Free energy of a lattice gas with plaquette interactions

Each site of the infinite square lattice is empty (0) or occupied (1). Every 2×2 block has Boltzmann weight 2 with no particle, one particle or just a diagonal pair; 1 with just an adjacent pair, three particles or four particles. Bound κ = lim Z^(1/N), where Z sums these weights on a rectangle of N sites with free boundaries. The free energy per site is −kT ln κ.

Bounds are rounded outwards (lower ones down, upper ones up). Gaps and percentages come from the printed numbers.

Let λₙ and μₙ be the growth factors of Z per row on an open strip and on a cylinder, with rows of n sites. Building Z column by column instead uses a matrix S that is symmetric, because the weights are mirror symmetric. Rayleigh's principle for S, with half of a strip as trial vector, gives κ^(n−m) ≥ λₙ/λₘ for odd m < n, and tr Sⁿ gives κⁿ ≤ μₙ for even n (Calkin–Wilf).

Each growth factor is the top eigenvalue of a transfer matrix T. Rows equivalent under spatial symmetry form one class. Entry (i, j) sums the weights of all rows of class j that can follow one of class i.

Strip of 1, on 0, 1: T = [1 1; 1 1], so λ₁ = 2.
Strip of 2, on 00, 01, 11: T = [2 4 1; 2 3 1; 1 2 1] has the characteristic factor x³ − 6x² + 1, so λ₂ ≈ 5.9720.
Cylinder of 2, joined both ways round, on 00, 01, 11: T = [4 8 1; 4 5 1; 1 2 1] has the characteristic factor x³ − 10x² − 6x + 9, so μ₂ ≈ 10.490.
Strip of 3, on 000, 001, 010, 011, 101, 111: T = [4 8 4 4 4 1; 4 6 4 4 2 1; 4 8 1 2 4 1; 2 4 1 2 2 1; 4 4 4 4 1 1; 1 2 1 2 1 1] maps (56, 47, 46, 26, 40, 16) to (1064, 890, 874, 494, 756, 304), so 756/40 ≤ λ₃ ≤ 304/16. Numerically, λ₃ ≈ 18.966.
Cylinder of 3, on 000, 001, 011, 111: T = [8 24 12 1; 8 18 8 1; 4 8 5 1; 1 3 3 1] maps (41, 33, 16, 6) to (1318, 1056, 514, 194), so 1056/33 ≤ μ₃ ≤ 194/6. Numerically, μ₃ ≈ 32.062.
Strip of 4, on 0000, 0001, 0010, 0011, 0101, 0110, 0111, 1001, 1011, 1111: T = [8 16 16 8 16 4 4 8 8 1; 8 12 16 8 12 4 4 4 6 1; 8 16 10 6 10 2 3 8 6 1; 4 8 6 4 6 2 3 4 4 1; 8 12 10 6 9 2 3 4 5 1; 4 8 4 4 4 1 2 4 4 1; 2 4 3 3 3 1 2 2 3 1; 8 8 16 8 8 4 4 2 4 1; 4 6 6 4 5 2 3 2 3 1; 1 2 2 2 2 1 2 1 2 1] maps (33, 28, 27, 15, 23, 13, 8, 23, 13, 5) to (2009, 1687, 1619, 915, 1379, 794, 492, 1411, 777, 302), so 777/13 ≤ λ₄ ≤ 492/8. Numerically, λ₄ ≈ 60.403.
Cylinder of 4, on 0000, 0001, 0011, 0101, 0111, 1111: T = [16 64 32 32 16 1; 16 52 24 20 12 1; 8 24 14 8 8 1; 16 40 16 17 10 1; 4 12 8 5 6 1; 1 4 4 2 4 1] maps (78, 62, 30, 51, 16, 6) to (8070, 6410, 3074, 5241, 1653, 618), so 3074/30 ≤ μ₄ ≤ 8070/78. Numerically, μ₄ ≈ 103.19.

Each eigenvalue lies between a Rayleigh quotient and the largest ratio (Tv)ᵢ/vᵢ of a positive vector (Collatz–Wielandt), and what follows uses those enclosures unrounded, or the exact values. The table takes the best m, and gives the least gap so far in ln κ over the estimated entropy, Δ ≈ 0.563 per site.
n | m | κ ≥ | κ ≤ | gap/Δ | time
2 | 1 | 2.9859 | 3.2389 | 14% | <0.01 s
3 | 1 | 3.0794 | – | 9.0% | <0.01 s
4 | 3 | 3.1848 | 3.1873 | 0.14% | <0.01 s
5 | 3 | 3.1851 | – | 0.12% | <0.01 s
6 | 5 | 3.185532 | 3.185620 | 0.0049% | <0.01 s
7 | 5 | 3.185533 | – | 0.0049% | <0.01 s
8 | 7 | 3.1855349 | 3.1855401 | 0.00029% | <0.01 s
9 | 7 | 3.1855349 | – | 0.00029% | <0.01 s
10 | 9 | 3.18553490 | 3.18553526 | 2.0×10⁻⁵% | 0.01 s
11 | 9 | 3.18553490 | – | 2.0×10⁻⁵% | <0.01 s
12 | 11 | 3.185534909 | 3.185534935 | 1.4×10⁻⁶% | 0.04 s

Parity matters here: μ₃^(1/3) = 3.1768 is below κ. In ln κ, the row n = 4 lies 0.041% of Δ below the best lower bound and 0.098% above the best upper one, whereas the naive λ₄^(1/4) = 2.788 lies 24% below the lower.

Altogether 1.1586202212 ≤ ln κ ≤ 1.1586202294. Averaging each interaction independently, like Pauling, gives κ ≈ 2 × 23/16 = 2.8750, whose logarithm lies 18% of Δ below the lower bound.